Rotating before bounding: six Majorana fermions with five couplings

The γᵢ are Hermitian, with γᵢγⱼ + γⱼγᵢ = 2δᵢⱼ, and act on 8 states, of both fermion parities. A string is a Hermitian product such as iγ₁γ₂, and squares to 1. Enclose the lowest eigenvalue E₀ of
  (a) H = −2γ₁γ₂γ₅γ₆ − 2γ₁γ₃γ₄γ₅ − γ₁γ₄γ₅γ₆ + γ₂γ₃γ₄γ₅ − γ₂γ₃γ₅γ₆
  (b) H = 3γ₁γ₂γ₅γ₆ + 3γ₁γ₃γ₄γ₅ − γ₁γ₄γ₅γ₆ + γ₂γ₃γ₄γ₅ − 2γ₂γ₃γ₅γ₆

Bounds, including intermediate ones, are rounded outwards (lower ones down, upper ones up). Percentages come from the rounded numbers as printed.

(a) A sum Σ aP of mutually anticommuting strings squares to Σ a², so it is at least −√(Σ a²). Splitting the terms into such groups,
  −2γ₁γ₃γ₄γ₅ + γ₂γ₃γ₄γ₅ ≥ −√(4 + 1) = −√5
  −2γ₁γ₂γ₅γ₆ − γ₂γ₃γ₅γ₆ ≥ −√(4 + 1) = −√5
  −γ₁γ₄γ₅γ₆ ≥ −1
and E₀ ≥ −1 − 2√5 ≥ −5.4722.

A unitary U = exp(iθG/2) keeps the spectrum but changes this bound, so G and θ can be chosen to improve it. A string P that anticommutes with G becomes U†PU = cP + i·sPG, where c = cos θ and s = sin θ. G = iγ₄γ₆ with c = 0.6, s = 0.8 sends
  −2γ₁γ₂γ₅γ₆ → −1.2γ₁γ₂γ₅γ₆ + 1.6γ₁γ₂γ₄γ₅, −2γ₁γ₃γ₄γ₅ → −1.2γ₁γ₃γ₄γ₅ − 1.6γ₁γ₃γ₅γ₆, γ₂γ₃γ₄γ₅ → 0.6γ₂γ₃γ₄γ₅ + 0.8γ₂γ₃γ₅γ₆, −γ₂γ₃γ₅γ₆ → −0.6γ₂γ₃γ₅γ₆ + 0.8γ₂γ₃γ₄γ₅
and gives H′ = −1.2γ₁γ₂γ₅γ₆ + 1.6γ₁γ₂γ₄γ₅ − 1.2γ₁γ₃γ₄γ₅ − 1.6γ₁γ₃γ₅γ₆ − γ₁γ₄γ₅γ₆ + 1.4γ₂γ₃γ₄γ₅ + 0.2γ₂γ₃γ₅γ₆.

Grouping again,
  1.6γ₁γ₂γ₄γ₅ − 1.2γ₁γ₃γ₄γ₅ + 1.4γ₂γ₃γ₄γ₅ ≥ −2.442
  −1.2γ₁γ₂γ₅γ₆ − 1.6γ₁γ₃γ₅γ₆ − γ₁γ₄γ₅γ₆ ≥ −2.237
  0.2γ₂γ₃γ₅γ₆ ≥ −0.2
so E₀ ≥ −4.879.

For an upper bound, use the original H and start from the uniform mixture with γ₁γ₃γ₄γ₅ = γ₁γ₂γ₅γ₆ = 1. Apply U in turn for
  G = iγ₁γ₃, c₁ = 15/17, s₁ = −8/17
  G = iγ₁γ₂, c₂ = 12/13, s₂ = −5/13
  G = iγ₃γ₆, c₃ = 40/41, s₃ = 9/41
Only products of the fixed strings have nonzero means in the starting state, so ⟨γ₁γ₂γ₅γ₆⟩ = c₁c₃ = 600/697, ⟨γ₁γ₃γ₄γ₅⟩ = c₂c₃ = 480/533, ⟨γ₁γ₄γ₅γ₆⟩ = c₂s₃ = 108/533, ⟨γ₂γ₃γ₄γ₅⟩ = s₂c₃ = −200/533, ⟨γ₂γ₃γ₅γ₆⟩ = −s₁c₂ = 96/221. This gives ⟨H⟩ = −2·(600/697) − 2·(480/533) − 108/533 − 200/533 − 96/221 ≤ −4.5350.

Hence −4.879 ≤ E₀ ≤ −4.5350, a gap of 7.6% of the trial energy's depth below the spectrum's mean (at 0). Numerically (uncertified) E₀ ≈ −4.6041, so the lower bound has 80% of the slack.

(b) Grouping the terms,
  3γ₁γ₃γ₄γ₅ + γ₂γ₃γ₄γ₅ ≥ −√(9 + 1) = −√10
  3γ₁γ₂γ₅γ₆ − 2γ₂γ₃γ₅γ₆ ≥ −√(9 + 4) = −√13
  −γ₁γ₄γ₅γ₆ ≥ −1
and E₀ ≥ −1 − √10 − √13 ≥ −7.7679.

G = iγ₂γ₄ with c = 0.96, s = −0.28 sends
  3γ₁γ₂γ₅γ₆ → 2.88γ₁γ₂γ₅γ₆ + 0.84γ₁γ₄γ₅γ₆, 3γ₁γ₃γ₄γ₅ → 2.88γ₁γ₃γ₄γ₅ + 0.84γ₁γ₂γ₃γ₅, −γ₁γ₄γ₅γ₆ → −0.96γ₁γ₄γ₅γ₆ + 0.28γ₁γ₂γ₅γ₆, −2γ₂γ₃γ₅γ₆ → −1.92γ₂γ₃γ₅γ₆ + 0.56γ₃γ₄γ₅γ₆
and gives H′ = 3.16γ₁γ₂γ₅γ₆ − 0.12γ₁γ₄γ₅γ₆ + 2.88γ₁γ₃γ₄γ₅ + 0.84γ₁γ₂γ₃γ₅ + γ₂γ₃γ₄γ₅ − 1.92γ₂γ₃γ₅γ₆ + 0.56γ₃γ₄γ₅γ₆.

Grouping again,
  0.84γ₁γ₂γ₃γ₅ + 3.16γ₁γ₂γ₅γ₆ − 1.92γ₂γ₃γ₅γ₆ ≥ −3.792
  2.88γ₁γ₃γ₄γ₅ + γ₂γ₃γ₄γ₅ + 0.56γ₃γ₄γ₅γ₆ ≥ −3.1
  −0.12γ₁γ₄γ₅γ₆ ≥ −0.12
so E₀ ≥ −7.012.

For an upper bound, use the original H and start from the uniform mixture with γ₁γ₃γ₄γ₅ = γ₁γ₂γ₅γ₆ = −1. Apply U in turn for
  G = iγ₁γ₃, c₁ = 4/5, s₁ = 3/5
  G = iγ₁γ₂, c₂ = 40/41, s₂ = 9/41
  G = iγ₃γ₆, c₃ = 40/41, s₃ = −9/41
Then ⟨γ₁γ₂γ₅γ₆⟩ = −c₁c₃ = −32/41, ⟨γ₁γ₃γ₄γ₅⟩ = −c₂c₃ = −1600/1681, ⟨γ₁γ₄γ₅γ₆⟩ = −c₂s₃ = 360/1681, ⟨γ₂γ₃γ₄γ₅⟩ = −s₂c₃ = −360/1681, ⟨γ₂γ₃γ₅γ₆⟩ = s₁c₂ = 24/41. This gives ⟨H⟩ = 3·(−32/41) + 3·(−1600/1681) − 360/1681 − 360/1681 − 2·(24/41) ≤ −6.7959.

Hence −7.012 ≤ E₀ ≤ −6.7959, a gap of 3.2% of the trial energy's depth below the spectrum's mean (at 0). Numerically E₀ ≈ −6.8477, so the lower bound has 76% of the slack.